Completing the square for He₂H⁴⁺ as a piece of the body-centred cubic lattice

Nuclei 1–3, of charges 1, 2, 2, are fixed at (0,0,1), (1,1,0) and (1,1,2), in units of 1/√3. An electron in ℝ³, at distances r₁, r₂, r₃ from them, has H = −½Δ − 1/r₁ − 2/r₂ − 2/r₃ in atomic units. We bound its ground energy E from below by an inequality that holds point by point.

Bounds are rounded outwards (lower ones down, upper ones up). Gaps, and the percentages of them closed, come from the printed numbers.

For any real vector field F, ‖∇ψ + Fψ‖² ≥ 0 shows that E is at least the infimum of W = V + ½div F − ½|F|², V being H's potential. With unit vectors uᵢ pointing away from the nuclei, div uᵢ = 2/rᵢ. So F = u₁ + 2u₂ + 2u₃ cancels V exactly, but reaches |F| = 5 far away and proves only E ≥ −12.5.

The point group C₂v makes the sites within {2,3} equivalent. The distances are
site | to 1 | to 2 | to 3
1 | 0 | 1 | 1
2 | 1 | 0 | 1.15

Keep those cusps but let F = Σ fᵢuᵢ weaken with tᵢ = rᵢ/(rᵢ + 0.8). Then V + ½div F = Σ [(fᵢ − Zᵢ)/rᵢ + ½uᵢ·∇fᵢ], Zᵢ being the charges. Tuning the coefficients, and then searching among round ones nearby, gives
f₁ = 1 − t₁ − 2t₁² + t₁(t₂+t₃),
f₂ = 2 − 2.5t₂ − 3t₂² + 2t₂t₁ + 3t₂t₃,
and the others by symmetry. Far away every t is 1, so Σ fᵢ = 0 + 2×1.5 = 3 and W = −4.5. At some nearer points, in floating point, with W from the two rounded columns before it:
point | all tᵢ | all fᵢ | V + ½div F | ½F² | W
centroid | 0.40 0.44 0.44 | 0.63 1.25 1.25 | −5.150 | 0.097 | −5.247
midway 1–2 | 0.38 0.38 0.54 | 0.68 1.52 0.80 | −4.627 | 0.554 | −5.181
midway 2–3 | 0.51 0.42 0.42 | 0.41 1.38 1.38 | −4.911 | 0.083 | −4.994
0.8 beyond 1, seen from the centroid | 0.50 0.68 0.68 | 0.68 0.98 0.98 | −1.632 | 3.180 | −4.812
0.8 beyond 2, seen from the centroid | 0.69 0.50 0.70 | 0.20 1.74 0.77 | −1.440 | 3.602 | −5.042
At a nucleus W stays finite, but can depend on the direction of approach: −4.46 ± 0.14 at 1 and −4.50 ± 0.86 at 2. The lowest value that a search finds is −5.585, at the distances 0.93, 0.45, 1.1 from the nuclei. Points prove nothing between them, so interval arithmetic covers space, up to symmetry, with about 30000 boxes, and proves W ≥ −5.59 in all of them and beyond. Hence E ≥ −5.59.

W is concave in the coefficients, so tuning them is a convex problem. The proved floors below come from unrounded coefficients, tuned with a penalty on their size and a margin far away to spare boxes; the last column is the optimum without those, on sample points and uncertified. If ten million boxes give no proof, the penalty is raised, and the table counts only the last try. Gaps are measured from the top of −5.2594 ≤ E ≤ −5.2560, which 17 Sturmian shells give in 2.4 s.
terms in fᵢ | coefficients | E ≥ | gap/(−E) | boxes | time | optimum
tᵢ | 2 | −9.75 | 86% | 2000 | 0.4 s | −9.70
up to tᵢ² | 4 | −7.23 | 38% | 6000 | 0.5 s | −7.13
up to tᵢ⁴ | 8 | −6.28 | 19% | 50000 | 0.6 s | −6.26
up to tᵢ², tᵢtⱼ | 7 | −5.54 | 5.4% | 40000 | 1.0 s | −5.50
up to tᵢ³, tᵢtⱼ | 9 | −5.5 | 4.6% | 60000 | 2.3 s | −5.48
up to tᵢ⁴, tᵢtⱼ, tᵢ²tⱼ, tᵢtⱼ² | 17 | −5.343 | 1.7% | 500000 | 2.7 s | −5.341

From the optimum −7.13, two more powers of tᵢ close 46% of the gap, and the products tᵢtⱼ instead close 87%. Leaving out one product and its symmetric partners lowers the optimum −5.50 to −6.14 for t₁t₂ (1 apart) and −5.96 for t₂t₃ (1.15 apart).